The ground-state spin of Fe₈ as a sulfide-bridged doubly bridged double cubane

All 8 sites are Fe²⁺ (s = 2). H = Σ J Sᵢ·Sⱼ over 14 bonds (model values, cm⁻¹):
J = 150 on 1–3, 1–4, 2–3, 2–4, 3–4, 3–6, 4–5, 5–6, 5–7, 5–8, 6–7, 6–8
J = 100 on 1–2, 7–8
Without diagonalizing, which total spin from 0 to 16 has the least energy E(S)? M is the total Sᶻ.

Bounds are rounded outwards (lower ones down, upper ones up). Differences and the percentage come from the printed bounds.

Lieb–Mattis fails on the loop 1–2–3–1, with its 3 antiferromagnetic bonds. A best collinear state turns 3, 4, 7, 8 down and frustrates 1–2, 3–4, 5–6, 7–8, for an energy −8000 + 2×2000 = −4000 and |M| = 0.

S(A) sums the spins on the sites A, and a ⊗ b → c gives the sizes of two spins and of their sum. In a coupled state Sᵢ acts as gᵢS(A) (projection theorem), with g = 1 at first. Joining A to B adds the energy K times the product S(A)·S(B), where K = Σ J gᵢgⱼ over the bonds between them:
  Align S(1,2,6) to 6: g = 1/3, inner bonds 100×4 = 400.
  Align S(4,7,8) to 6: g = 1/3, inner bonds 100×4 = 400.
  S(4,7,8) with S₅, 6 ⊗ 2 → 4: product (20 − 42 − 6)/2 = −14, K = 3×150×(1/3) = 150, energy −2100; g scales by (42 − 14)/20 = 7/5 and −2/5.
  S(1,2,6) with S(4,5,7,8), 6 ⊗ 4 → 2: product (6 − 42 − 20)/2 = −28, K = 4×150×(1/3)×(7/15) + 150×(−2/5)×(1/3) = 220/3, energy −6160/3; g scales by (42 − 28)/6 = 7/3 and −4/3.
  S(1,2,4…8) with S₃, 2 ⊗ 2 → 0: product (0 − 6 − 6)/2 = −6, K = 3×150×(7/9) + 150×(−28/45) = 770/3, energy −1540.
So min E ≤ 2×400 − 2100 − 6160/3 − 1540 = −14680/3, with S = 0. A matrix-product state certifies E(0) ≤ −5055.6. Any sector with a lower bound above that is out.

Split H − 300M into solvable pieces, whose minima add up to a lower bound. M′ is a piece's own M:
  −50 S₁·S₂ is least at 2 ⊗ 2 → 4: 50×(−4) = −200; likewise S₇·S₈
  150 S₃·S₆ is least at 2 ⊗ 2 → 0: 150×(−6) = −900; likewise S₄·S₅
  75 S(1,2,3,4)² − 300M′ is least at spin 1: 75×2 − 300×1 = −150; likewise S(5,6,7,8)²
Bonds in several pieces get their full J: 150 − 50 = 100 on 1–2 (and bonds equivalent by symmetry). The pieces' fields total 300 on every site. Subtract the squares' s(s+1) terms, 3600. The sum is −2×200 − 2×900 − 2×150 − 3600 = −6100, so at M = S, E(S) ≥ −6100 + 300S. That reaches −5055.6 at S ≈ 3.48, and excludes S ≥ 4.

A moment bound minimizes ⟨H⟩ requiring only ⟨O†O⟩ ≥ 0 for spin polynomials O of a given degree (at degree 3, scalars and vectors on connected sites), and that S² acts as S(S+1) in the moments used. Optimality adds two facts about a sector's lowest state: ⟨[H, Sᵢ·Sⱼ×Sₖ]⟩ = 0, and ⟨[O, [H, O]]⟩ ≥ 0 for O = Σ c Sᵢ·Sⱼ. Certified bounds on E(S) (costs are for S = 0), with a dash where one wasn't run:
S | multiplets | degree 1 (7 moments, <0.1 s) ≥ | degree 2 (67, <0.1 s) ≥ | + optimality (67, 0.1 s) ≥ | + degree 3 (278, 0.9 s) ≥ | trial ≤
0 | 1085 | −6000.1 | −5074.5 | −5070.3 | −5055.9 | −5055.6
1 | 3080 | −5925.1 | −5012.2 | −5005.5 | −4987.3 | −4985.6
2 | 4600 | −5775.1 | −4881.6 | – | – | –
3 | 5460 | −5550.1 | −4676.2 | – | – | –
The spins not listed are already excluded.

Degree 1 removes none; degree 2 removes S = 1, 2 and 3. E(0) is enclosed to 0.3 cm⁻¹ (0.0059% of 5055.6). So the ground state has S = 0, as the collinear state suggests. The lowest level of another spin lies between −4987.3 + 5055.6 = 68.3 and −4985.6 + 5055.9 = 70.3 cm⁻¹ higher.

Uncertified, symmetrized ⟨Sᵢ·Sⱼ⟩ at S = 0 in the last relaxation (trial state in brackets), for one bond of each symmetry class: 4.00 (4.00) on 1–2, −4.53 (−4.53) on 1–3, 3.19 (3.19) on 3–4, −4.58 (−4.58) on 3–6.